Error bounds on the spin population of Br in CBr

CBr has a bond of 1.83 Å, with z pointing from C to Br. Ĥ is the Coulomb Hamiltonian of 11 electrons (30 more are frozen) in 8 orbitals: 8σ² 9σ² 4π⁴ 10σ² 5π¹ of Hartree–Fock (ROHF) in cc-pVTZ, and the 2 virtual combinations closest to the STO-3G space. Its rounded integrals define a finite-basis problem, not the continuum one. Energies are in mEh, with totals counted from E(ROHF) = −2610.191 Eh. The spin-averaged Fock levels are 8σ −1096 (78% on Br), 9σ −754 (56% on C), 4π −478/−473, 10σ −465 (64% on C), 5π −137/122 and 11σ 326 (59% on C). Percentages are uncertified weights of orbitals on atoms and, below, of vectors in excitations i → a of the ROHF determinant (only the largest are listed).

ψ is the lowest of 252 ²B₁ states (in C₂v), and A is the spin population of Br, n↑ − n↓ on that atom for the largest S_z. Operators are projected on these states. Atomic orbitals are the valence STO-3G functions, projected on the active orbitals and Löwdin-orthogonalized. Enclose ⟨A⟩ in ψ from the means E, a and standard deviations σ, Δ of Ĥ, A in trial states φ: configuration interaction truncated by excitation rank. A sharp floor under the second level may be used. Bounds are rounded outwards. Widths are taken from the printed bounds; other table entries, intermediate steps and diagnostics use unrounded values.

As an exception, ratios quoted in the text come from the printed numbers. Bounds on sin θ and the margin after ± are rounded up, and the worst-case cos θ down.

The one-electron matrix of n↑ has the rounded eigenvalues 0 (×4), 1 (×4). Filling the unrounded ones from either end with 6 up spins and 5 down spins gives A₋ = −2 ≤ A ≤ A₊ = 3. The determinant's Δ² = 0.518² is 40% 4π → 5π, 29% 10σ → 11σ and 20% 8σ → 11σ, and its σ² = 236² is 19% 4π 10σ → 5π 11σ, 16% 10σ² → 11σ² and 9.6% 9σ² → 5π². The second ²B₁ level (87% 4π → 5π), rounded down, is β = 193. A verified Cholesky factorization of Ĥ − β plus a rank-one term proves that only ψ lies below it (this step needs the whole matrix, and is not timed below).

Write ψ = φ cos θ + χ sin θ, with χ ⊥ φ. Any admixture of levels above β adds to the spread of φ's energy, so (Temple, Eckart) tan θ ≤ σ/(β − E), which for CISD is 75.36/(193 + 48.5): at worst, sin θ = 0.298 and cos θ = 0.9545. If B ⪰ 0 has mean b in φ, Cauchy–Schwarz gives ⟨B⟩ ≥ ⟨ψ|B|φ⟩²/b ≥ (b cos θ − Δ sin θ)²/b for a positive bracket (Weinhold). Here a = 0.029 and Δ = 0.5529. For B = A + 2 the bracket is 2.029×0.9545 − 0.5529×0.298 = 1.772, so ⟨A⟩ ≥ −2 + 1.772²/2.029 ≈ −0.46. For B = 3 − A the bracket is 2.971×0.9545 − 0.5529×0.298 = 2.671, so ⟨A⟩ ≤ 3 − 2.671²/2.971 ≈ 0.60. Without Δ, the bound a ± (A₊ − A₋) sin θ = 0.029 ± 1.49 is 2.8 times as wide.

The same steps for each trial state, with the milliseconds taken to find it, give:
φ | dimension | ms | E | σ | a | Δ | sin θ ≤ | lower | upper
ROHF | 1 | <0.1 | 0.0 | 236 | 0.056 | 0.518 | 0.775 | −1.61 | 2.28
CIS | 10 | 0.1 | −2.1 | 234 | 0.015 | 0.492 | 0.768 | −1.59 | 2.22
CISD | 57 | 0.2 | −48.5 | 75.4 | 0.029 | 0.553 | 0.298 | −0.46 | 0.60
CISDT | 152 | 0.7 | −50.6 | 38.5 | 0.026 | 0.552 | 0.157 | −0.19 | 0.27
CISDTQ | 234 | 2 | −51.2 | 7.64 | 0.028 | 0.554 | 0.0313 | −0.009 | 0.065

Every interval contains the ROHF value, 0.0557, so the direction of the correlation shift is not decided. The sign of ⟨A⟩ is left open. The width at CISDTQ is 2.6 times 0.0282, the distance from ROHF's 0.0557 to the uncertified true 0.0275.

Diagonalization (uncertified) gives E₀ = −51.26 and ⟨A⟩ = 0.0275, and locates the slack. For some of the trial states, the table compares the bound on sin θ that an exact E₀ would allow with the true value, and then shows what the error χ is made of and how much it changes ⟨A⟩:
φ | E − E₀ | Eckart's √((E − E₀)/(β − E₀)) | true sin θ | χ | unsigned cosine of χ and (A − a)φ | linear term, sin 2θ ⟨χ, Aφ⟩ | ⟨A⟩ − a
CISD | 2.8 | 0.11 | 0.044 | 65% triples | 0.032 | −0.0016 | −0.0011
CISDT | 0.71 | 0.055 | 0.020 | 91% quadruples | 0.048 | 0.0010 | 0.0011
CISDTQ | 0.018 | 0.0087 | 0.0025 | 92% 5-fold excitations | 0.0011 | 3.0×10⁻⁶ | 8.8×10⁻⁶

At CISDT, the bound on sin θ is 7.8 times the truth: it allows for an error only 244 above E₀, while the root-mean-square excitation is 1960. For CISDT, (A − a)φ is 96% singles and χ mainly quadruples, and taking the two as parallel overstates the linear term 21-fold.

With CISDTQ's sin θ ≤ 0.0313, other observables are bounded too:
observable | range | ROHF | a | Δ | lower | upper
quadrupole moment Θ_zz, ½Σq(3z² − r²) over all charges q, about the centre of nuclear charge (in ea₀²) | [−39, 18.3] | −1.44 | −1.61 | 6.85 | −2.08 | −1.16
spatial extent, Σr² over the 11 active electrons, about the centre of nuclear charge (in a₀²) | [62.6, 111.2] | 84.31 | 84.34 | 6.01 | 83.94 | 84.75

Varying C–Br, with new orbitals, CISDTQ gives:
C–Br | β − E | σ | sin θ ≤ | range | a | Δ | lower | upper
1.60 Å | 289 | 9.82 | 0.0340 | [−2, 3] | 0.083 | 0.616 | 0.038 | 0.128
1.83 Å | 244 | 7.64 | 0.0313 | [−2, 3] | 0.028 | 0.554 | −0.009 | 0.065
2.10 Å | 184 | 6.08 | 0.0330 | [−2, 3] | −0.019 | 0.495 | −0.054 | 0.017
2.50 Å | 112 | 5.76 | 0.0513 | [−2, 3] | −0.086 | 0.422 | −0.134 | −0.034
2.90 Å | 69 | 4.61 | 0.0666 | [−2, 3] | −0.16 | 0.344 | −0.22 | −0.10

So ⟨A⟩ has opposite signs at 1.60 Å and 2.50 Å.